Lowest level of a decomino with repulsive walls

· A · · ·
· B C D ·
E F G H I
· J · · ·

In the union of these 10 unit squares, a particle has the energy ∫|∇ψ|² + ∮αψ², so that ∂ψ/∂n + αψ = 0 on the boundary. Here α = 1 on every wall. Bound the lowest eigenvalue λ, in the continuum. Also bound s = ∫ψ² over the walls with α = 1, for the normalized ground state.

Bounds are rounded outwards (lower ones down, upper ones up). Gaps and the bounds on s come from the printed numbers.

A constant ψ gives λ ≤ (1×18)/10 = 9/5. Along a straight run of squares, the energy per unit probability is at least the lowest level of an interval with the same length and end coefficients.

direction | runs | length | α at the ends | level ≥
along x | A, J | 1 | 1, 1 | 1.7070
along x | BCD | 3 | 1, 1 | 0.4340
along x | EFGHI | 5 | 1, 1 | 0.2087
along y | ABFJ | 4 | 1, 1 | 0.2899
along y | CG, DH | 2 | 1, 1 | 0.7401
along y | E, I | 1 | 1, 1 | 1.7070

No square's two runs are cheaper than F's, so slicing gives λ ≥ 0.4986.

From above, try a piecewise bilinear ψ with these corner values:

 ·  4  3  ·  ·  ·
 ·  7 10 10  6  ·
 3  9 16 16  9  3
 3  8 10 10  7  3
 ·  4  3  ·  ·  ·

Summed over A to J, ∫|∇ψ|² = (172 + 262 + 216 + 312 + 184 + 220 + 216 + 262 + 160 + 192)/6 = 366 and ∫ψ² = (1378 + 4096 + 6192 + 3936 + 1282 + 4264 + 6192 + 4096 + 1168 + 1500)/36 = 2842/3. The integral of ψ² is 800 where α = 1. So λ ≤ 1749/1421 ≤ 1.231.

Hersch's method gives each shared edge its own number p, and adds p∫ψ² over that edge to the energy on one side and −p∫ψ² on the other, which changes nothing in total. Each square then separates into intervals with these Robin coefficients at their ends (α at walls), and λ is at least the lowest square's level. The table gives each interval's two coefficients and its ground state, with rounded constants and coordinates measured within the square, and adds up the exact levels, each rounded down.

square | x ends: ground state | y ends: ground state | level ≥
A | (1, 1): cos(1.31x − 0.65) | (−0.813, 1): sinh(0.768(1−y) + 1.0) | 1.7070 − 0.5906 = 1.1164
B | (1, −0.16): cos(0.726x − 0.94) | (−0.037, 0.813): cos(0.767y + 0.048) | 0.5269 + 0.5876 = 1.1145
C | (0.16, 0.235): cos(0.617x − 0.25) | (−0.005, 1): cos(0.857y + 0.0058) | 0.3810 + 0.7338 = 1.1148
D | (−0.235, 1): sin(0.648(1−x) + 0.57) | (−0.035, 1): cos(0.834y + 0.042) | 0.4198 + 0.6952 = 1.1150
E | (1, −0.813): sinh(0.768x + 1.0) | (1, 1): cos(1.31y − 0.65) | −0.5906 + 1.7070 = 1.1164
F | (0.813, −0.153): cos(0.661x − 0.89) | (0.813, 0.037): cos(0.824y − 0.78) | 0.4366 + 0.6785 = 1.1151
G | (0.153, 0.229): cos(0.607x − 0.25) | (1, 0.005): cos(0.864y − 0.86) | 0.3688 + 0.7465 = 1.1153
H | (−0.229, 0.813): cos(0.576x + 0.38) | (1, 0.035): cos(0.886y − 0.85) | 0.3317 + 0.7841 = 1.1158
I | (−0.813, 1): sinh(0.768(1−x) + 1.0) | (1, 1): cos(1.31y − 0.65) | −0.5906 + 1.7070 = 1.1164
J | (1, 1): cos(1.31x − 0.65) | (1, −0.813): sinh(0.768y + 1.0) | 1.7070 − 0.5906 = 1.1164

Hence λ ≥ 1.1145, set by B. Subdividing tightens this. Each row below uses the optimal p on its grid for the lower bound, and Rayleigh–Ritz with piecewise biquadratic functions for the upper one. Graded parts grow as 1:3:5:… from both ends.

parts per side | numbers p | functions | lower | upper | gap/upper | time
1 | 11 | 59 | 1.1153 | 1.1267 | 1.0% | 10 ms
2 equal | 62 | 197 | 1.1199 | 1.1252 | 0.47% | 20 ms
4 graded | 284 | 713 | 1.1230 | 1.1245 | 0.13% | 40 ms
8 graded | 1208 | 2705 | 1.12396 | 1.12434 | 0.034% | 0.1 s
16 graded | 4976 | 10529 | 1.124223 | 1.124320 | 0.0086% | 0.6 s

If α = 1 is changed to β, the old ground state shows that the new level is at most 1.124320 + (β − 1)s.

β | lower | upper | hence
0.5 | 0.69094 | 0.69102 | s ≤ 0.867
0.9 | 1.0505 | 1.0507 | s ≤ 0.739
1.1 | 1.1927 | 1.1929 | s ≥ 0.683
1.5 | 1.4260 | 1.4263 | s ≥ 0.603

The best biquadratic trial state has s = 0.710, with 26.2% along the bottom of GHI, 21.9% along the top of CD, 12.7% along the left of AB, 7.6% along the right of D and 31.6% along the other ten.